Temple and Schur bounds for Mn₄ as a centred triangle

Site 1 is Mn²⁺ (s = 5/2); sites 2, 3, 4 are Mn³⁺ (s = 2). H = Σ J Sᵢ·Sⱼ over 6 bonds (model values, cm⁻¹):
J = −8 on 2–3, 2–4, 3–4
J = 4 on 1–2, 1–3
J = 3 on 1–4
Bound E(S), the lowest energy of total spin S, and find the ground state's spin.

Bounds are rounded outwards (lower ones down, upper ones up), and the squared elements w and the terms of Schur's sum are rounded up. Errors and differences come from the printed numbers.

With S(…) summing spins, H is H₀ = −8 S₂·S₄ − 8 S(2,4)·S₃ + 4 S₁·S(2,3,4) plus V = −S₁·S₄. If S(2,4) and S(2,3,4) have spins a and b, H₀ has Kambe's levels ε = −6 b(b+1) + 2 S(S+1) + 54.5. Also −S₁·S₄ ≥ −(5/2)×2 = −5.

By Weyl, a sector's nth level is at least its nth ε − 5; ρ is this bound for n = 2. Its first Kambe state has ⟨H⟩ = η ≥ E, where each bond of V adds J × projection factors × the dot product of the groups it joins. V's squared elements w to other states follow from 6j symbols, and only nonzero ones are listed. Temple gives E ≥ η − Σw/(ρ − η) if η < ρ. The Schur complement gives E ≥ L if L < ρ and Σ w/(ε − 5 − L) ≤ η − L.

S = 7/2, 18 multiplets: (a, b) = (4, 6) at ε = −166, (3, 5) at −94, (4, 5) at −94, (2, 4) at −34, …
  η = −166 − 1×(1/3)×(−35/2) = −961/6, between −160.1666667 and −160.1666666, and ρ = −99.
  To (3, 5) at −94: w < 1.72349
  To (4, 5) at −94: w < 0.574495
  Temple: E ≥ −160.1666667 − 2.297985/61.1666666 ≥ −160.2043.
  Schur: L = −160.2043 works, as 1.72349/61.2043 + 0.574495/61.2043 ≤ 0.0281597 + 0.0093866 = 0.0375463 ≤ 0.0376333.

S = 9/2, 15 multiplets: (a, b) = (4, 6) at ε = −148, (3, 5) at −76, (4, 5) at −76, (2, 4) at −16, …
  η = −148 − 1×(1/3)×(−13) = −431/3, between −143.666667 and −143.666666, and ρ = −81.
  To (3, 5) at −76: w < 3.394
  To (4, 5) at −76: w < 1.1314
  Temple: E ≥ −143.666667 − 4.5254/62.666666 ≥ −143.7389.
  Schur: L = −143.7388 works, as 3.394/62.7388 + 1.1314/62.7388 ≤ 0.054098 + 0.018034 = 0.072132 ≤ 0.072133.

Diagonalization certifies −160.199871 ≤ E(7/2) ≤ −160.199870. Errors from that upper end, relative to η − E ≈ −160.1666666 + 160.19987 = 0.0332034, with Schur and Ritz keeping the lowest Kambe states exactly:
  Weyl: ≥ −171 (32527%)
  Temple: ≥ −160.2043 (13%)
  1 state: ≥ −160.2043 (13%), ≤ −160.1666666 (100%)
  3 states: ≥ −160.199872 (<0.01%), ≤ −160.199842 (0.084%)
With the true second level, about −91.0267, in place of ρ, Temple's formula would give −160.1666666 − 2.297985/69.1399666 ≈ −160.199903, an error of 0.099%.

For other spins Weyl gives E(11/2) ≥ −131 from (4, 6), E(5/2) ≥ −113 from (3, 5), E(13/2) ≥ −105 from (4, 6), and no less for the rest. So S = 7/2 is lowest, by between −143.7388 + 160.19987 = 16.46107 and −143.666666 + 160.199871 = 16.533205 cm⁻¹.